The dipole moment μ_z of acetophenone from energy bounds alone

Acetophenone, C₈H₈O, has the SMILES CC(=O)c1ccccc1, whose order numbers its heavy atoms. Its heavy atoms are held planar, with these (x, y, z) in Å and their images under x → −x: C1 (0, 0.89, −2.59), C2 (0, −0.39, −1.76), O3 (0, −1.48, −2.31), C4 (0, −0.29, −0.26), C5 (0, 0.94, 0.41), C6 (0, 0.98, 1.81), C7 (0, −0.21, 2.54), C8 (0, −1.44, 1.87), C9 (0, −1.48, 0.48), H on C1 (0.88, 1.50, −2.37), H on C1 (0, 0.62, −3.64). The other hydrogens lie on the outer bisectors, with C–H = 1.09 Å. π means odd in x. Ĥ is the Coulomb Hamiltonian of 6 of its 10 valence π electrons (58 electrons in all are frozen) in 8 orbitals: π₃² π₄² π₅² of Hartree–Fock (RHF) in 6-31G, and the 5 virtual π combinations closest to the STO-3G space. Its rounded integrals define a finite-basis problem, not the continuum one. Energies are in mEh, with totals counted from E(RHF) = −382.324 Eh. The Fock levels are π₃ −486 (39% on O3), π₄ −349 (30% on C8), π₅ −345 (32% on C6), π₆ 155 (25% on C2), π₇ 223, π₈ 288 (31% on C2), π₉ 456 (20% on C4) and π₁₀ 663 (49% on H). Percentages are uncertified weights of orbitals on atoms (all H together) and, below, of vectors in excitations i → a of the RHF determinant (only the largest are listed).

ψ is the lowest of 1176 ¹A′ states (in Cs), and A is the dipole moment μ_z, Σqz over all charges q, about the centre of nuclear charge (in D). Operators are projected on these states. Enclose ⟨A⟩ in ψ from the concavity of the lowest energy of Ĥ + λA, using a sharp floor under the second level and these trial states, found anew at each λ in fixed orbitals: configuration interaction truncated by excitation rank. Bounds are rounded outwards. Widths are taken from the printed bounds; other table entries, intermediate steps and diagnostics use unrounded values.

As exceptions, the worked example's bounds on ⟨A⟩, its δ, each λ* and ratios quoted in the text come from the printed numbers. The Ritz bound U is rounded up, and Temple's L down.

Shell by shell, RHF gives 15.374 (frozen electrons) + 2×3.686 (π₃) − 2×5.145 (π₄) − 2×5.087 (π₅) ≈ 2.28. A's spectrum lies between A₋ = −41 and A₊ = 70. With ψ as a trial state, the lowest ¹A′ level of Ĥ + λ(A − 2.3) obeys E₀(λ) ≤ E₀(0) + λ(⟨A⟩ − 2.3). So ⟨A⟩ is enclosed by a Ritz bound U ≥ E₀(0) and Temple's L = E − σ²/(β − E) ≤ E₀(±λ), where E and σ are a trial state's mean energy and spread. β is the second level (at λ = 0, 30% π₅ → π₆) rounded down, and is proved by an untimed Cholesky factorization after lifting the lowest state. λ is in mEh per D.

CISDT (466 functions) has U = −56.9. At λ = 10, L = −68.91 − 58.080²/(187 + 68.91) ≈ −82.1, so ⟨A⟩ ≥ 2.3 + (−82.1 + 56.9)/10 ≈ −0.3. At λ = −10, L = −66.76 − 55.036²/(166 + 66.76) ≈ −79.8, so ⟨A⟩ ≤ 2.3 + (−56.9 + 79.8)/10 ≈ 4.6.
λ | E | σ | β | L | ⟨A⟩
−50 | −551.4 | 52.6 | −458 | −581.1 | ≤ 12.8
−20 | −106.8 | 44.1 | 61 | −118.4 | ≤ 5.4
−10 | −66.8 | 55.0 | 166 | −79.8 | ≤ 4.6
−5 | −58.8 | 58.1 | 190 | −72.5 | ≤ 5.5
−2 | −57.0 | 59.2 | 196 | −70.9 | ≤ 9.3
0 | −56.9 | 59.6 | 198 | −70.9 | –
2 | −57.7 | 59.8 | 198 | −71.7 | ≥ −5.1
5 | −60.4 | 59.6 | 196 | −74.3 | ≥ −1.2
10 | −68.9 | 58.1 | 187 | −82.1 | ≥ −0.3
20 | −100.8 | 51.7 | 148 | −111.6 | ≥ −0.5
50 | −390.5 | 54.9 | −251 | −412.2 | ≥ −4.9

Summed over excited states, the uncertified curvature −E₀″(0) is χ = 2×3.47²/334 (46% π₄ → π₆) + 2×4.63²/401 (40% π₅ → π₇) + 2×1.47²/467 (39% π₄ → π₈) + 2×1.07²/470 (41% π₅ → π₈) + … ≈ 0.208. If the uncertainty δ = U − L(0) = 14.0 and χ stayed constant, ±λ would give a width of 2δ/λ + χλ, which is least, 4.8, at λ* = √(28.0/0.208) ≈ 12. Of the actual 4.9, rounding aside, about 46% comes from the errors of L, 44% from curvature and the rest from the error of U.

For each trial space, trying round λ in a range set by λ*, the excitation gap and A's spread, and with the width in units of 0.167, the distance from RHF's 2.281 to the uncertified true 2.114:
trial | dimension | ms each | δ | λ* | best λ tried | lower | upper | width
RHF | 1 | <0.1 | 250 | 49 | 20, −10 | −22 | 36 | 350
CISD | 136 | 0.8 | 19 | 14 | ±10 | −1.2 | 5.6 | 41
CISDT | 466 | 8 | 14 | 12 | ±10 | −0.3 | 4.6 | 29
CISDTQ | 901 | 57 | 0.35 | 1.8 | ±2 | 1.72 | 2.50 | 4.7
CISDTQ5 | 1126 | 120 | 0.18 | 1.3 | ±1 | 1.83 | 2.40 | 3.4

From CISDT to CISDTQ5, δ shrinks 78-fold and the width 8.6-fold. Every interval contains the RHF value, 2.281, so the direction of the correlation shift is not decided. ⟨A⟩ is positive, as CISDTQ is the first to prove. Of the uncertified shift, −0.167, changes of occupation (chiefly π₃ −0.032, π₄ −0.062, π₅ −0.062, π₆ +0.055 and π₇ +0.059) supply 0.218. The other −0.385 is off-diagonal, A_pq times the density matrix, with its largest terms from π₆–π₈ (2×7.29×(−0.0146) ≈ −0.21), π₅–π₆ (2×2.90×(−0.0164) ≈ −0.095) and π₄–π₆ (2×2.78×(−0.00971) ≈ −0.054).